Envelope bounds from Coulomb and oscillator tangents

(a) A particle in three dimensions has H = −∇² + V with V = 2 ln(r + 2) (ħ²/2m = 1). E(n, ℓ) is the level with n radial nodes and angular momentum ℓ. Enclose E(0, 0), E(0, 2) and E(0, 4).
(b) As in (a), with V = 4 ln(r + 2).
(c) As in (a), with V = 8 ln(r + 2).

Bounds are rounded outwards (lower ones down, upper ones up). Percentage gaps come from the rounded numbers as printed.

(a) Here V′ = 2/(r + 2), and
  (r²V′)′ = 2r(r + 4)/(r + 2)² ≥ 0
  (V′/r)′ = −4(r + 1)/(r²(r + 2)²) ≤ 0
So V is convex in −1/r and concave in r². It lies above each tangent A − Z/r, with levels A − Z²/(2n + 2ℓ + 2)², and below each tangent B + ω²r², with levels B + ω(4n + 2ℓ + 3).

E(0, 0). The best Coulomb contact solves r³V′ = 2, near r = 1.52. At r = 3/2, Z = r²V′ = 9/7 and A = V + rV′ = 6/7 + 2 ln(7/2), so E ≥ 6/7 + 2 ln(7/2) − (9/14)² > 2.949. For the oscillator r³V′ = 9/2 near 2.10. At r = 2, ω² = V′/(2r) = 1/8 and B = V − rV′/2 = 2 ln 4 − 1/2, so E ≤ 2 ln 4 − 1/2 + 3√(1/8) < 3.334.

E(0, 2). The best Coulomb contact solves r³V′ = 18, near r = 3.72. At r = 11/3, Z = r²V′ = 242/51 and A = V + rV′ = 22/17 + 2 ln(17/3), so E ≥ 22/17 + 2 ln(17/3) − (121/153)² > 4.137. For the oscillator r³V′ = 49/2 near 4.25. At r = 4, ω² = V′/(2r) = 1/24 and B = V − rV′/2 = 2 ln 6 − 2/3, so E ≤ 2 ln 6 − 2/3 + 7√(1/24) < 4.346.

E(0, 4). The best Coulomb contact solves r³V′ = 50, near r = 5.80. At r = 6, Z = r²V′ = 9 and A = V + rV′ = 3/2 + 2 ln 8, so E ≥ 3/2 + 2 ln 8 − (9/10)² = 69/100 + 2 ln 8 > 4.848. For the oscillator r³V′ = 121/2 near 6.31. At r = 6, ω² = V′/(2r) = 1/48 and B = V − rV′/2 = 2 ln 8 − 3/4, so E ≤ 2 ln 8 − 3/4 + 11√(1/48) < 4.997.

The bounds, and their gap as a share of the state's kinetic energy, are
level | lower | upper | numerical (uncertified) | kinetic energy (uncertified) | gap
E(0, 0) | 2.949 | 3.334 | 3.1955 | 0.474 | 81%
E(0, 2) | 4.137 | 4.346 | 4.2519 | 0.661 | 32%
E(0, 4) | 4.848 | 4.997 | 4.9254 | 0.748 | 20%

(b) Here V′ = 4/(r + 2), and
  (r²V′)′ = 4r(r + 4)/(r + 2)² ≥ 0
  (V′/r)′ = −8(r + 1)/(r²(r + 2)²) ≤ 0
So V is convex in −1/r and concave in r².

E(0, 0). The best Coulomb contact solves r³V′ = 2, near r = 1.17. At r = 5/4, Z = r²V′ = 25/13 and A = V + rV′ = 20/13 + 4 ln(13/4), so E ≥ 20/13 + 4 ln(13/4) − (25/26)² > 5.32. For the oscillator r³V′ = 9/2 near 1.59. At r = 3/2, ω² = V′/(2r) = 8/21 and B = V − rV′/2 = 4 ln(7/2) − 6/7, so E ≤ 4 ln(7/2) − 6/7 + 3√(8/21) < 6.01.

E(0, 2). The best Coulomb contact solves r³V′ = 18, near r = 2.78. At r = 8/3, Z = r²V′ = 128/21 and A = V + rV′ = 16/7 + 4 ln(14/3), so E ≥ 16/7 + 4 ln(14/3) − (64/63)² > 7.41. For the oscillator r³V′ = 49/2 near 3.16. At r = 3, ω² = V′/(2r) = 2/15 and B = V − rV′/2 = 4 ln 5 − 6/5, so E ≤ 4 ln 5 − 6/5 + 7√(2/15) < 7.80.

E(0, 4). The best Coulomb contact solves r³V′ = 50, near r = 4.28. At r = 13/3, Z = r²V′ = 676/57 and A = V + rV′ = 52/19 + 4 ln(19/3), so E ≥ 52/19 + 4 ln(19/3) − (338/285)² > 8.71. For the oscillator r³V′ = 121/2 near 4.65. At r = 5, ω² = V′/(2r) = 2/35 and B = V − rV′/2 = 4 ln 7 − 10/7, so E ≤ 4 ln 7 − 10/7 + 11√(2/35) < 8.99.

The bounds, and their gap as a share of the state's kinetic energy, are
level | lower | upper | numerical (uncertified) | kinetic energy (uncertified) | gap
E(0, 0) | 5.32 | 6.01 | 5.779 | 0.820 | 84%
E(0, 2) | 7.41 | 7.80 | 7.634 | 1.19 | 33%
E(0, 4) | 8.71 | 8.99 | 8.855 | 1.37 | 20%

(c) Here V′ = 8/(r + 2), and
  (r²V′)′ = 8r(r + 4)/(r + 2)² ≥ 0
  (V′/r)′ = −16(r + 1)/(r²(r + 2)²) ≤ 0
So V is convex in −1/r and concave in r².

E(0, 0). The best Coulomb contact solves r³V′ = 2, near r = 0.898. At r = 5/6, Z = r²V′ = 100/51 and A = V + rV′ = 40/17 + 8 ln(17/6), so E ≥ 40/17 + 8 ln(17/6) − (50/51)² > 9.72. For the oscillator r³V′ = 9/2 near 1.22. At r = 4/3, ω² = V′/(2r) = 9/10 and B = V − rV′/2 = 8 ln(10/3) − 8/5, so E ≤ 8 ln(10/3) − 8/5 + 3√(9/10) < 10.88.

E(0, 2). The best Coulomb contact solves r³V′ = 18, near r = 2.10. At r = 2, Z = r²V′ = 8 and A = V + rV′ = 4 + 8 ln 4, so E ≥ 4 + 8 ln 4 − (4/3)² = 20/9 + 8 ln 4 > 13.31. For the oscillator r³V′ = 49/2 near 2.38. At r = 5/2, ω² = V′/(2r) = 16/45 and B = V − rV′/2 = 8 ln(9/2) − 20/9, so E ≤ 8 ln(9/2) − 20/9 + 7√(16/45) < 13.99.

E(0, 4). The best Coulomb contact solves r³V′ = 50, near r = 3.19. At r = 13/4, Z = r²V′ = 338/21 and A = V + rV′ = 104/21 + 8 ln(21/4), so E ≥ 104/21 + 8 ln(21/4) − (169/105)² > 15.62. For the oscillator r³V′ = 121/2 near 3.46. At r = 7/2, ω² = V′/(2r) = 16/77 and B = V − rV′/2 = 8 ln(11/2) − 28/11, so E ≤ 8 ln(11/2) − 28/11 + 11√(16/77) < 16.11.

The bounds, and their gap as a share of the state's kinetic energy, are
level | lower | upper | numerical (uncertified) | kinetic energy (uncertified) | gap
E(0, 0) | 9.72 | 10.88 | 10.505 | 1.40 | 83%
E(0, 2) | 13.31 | 13.99 | 13.716 | 2.10 | 32%
E(0, 4) | 15.62 | 16.11 | 15.896 | 2.49 | 20%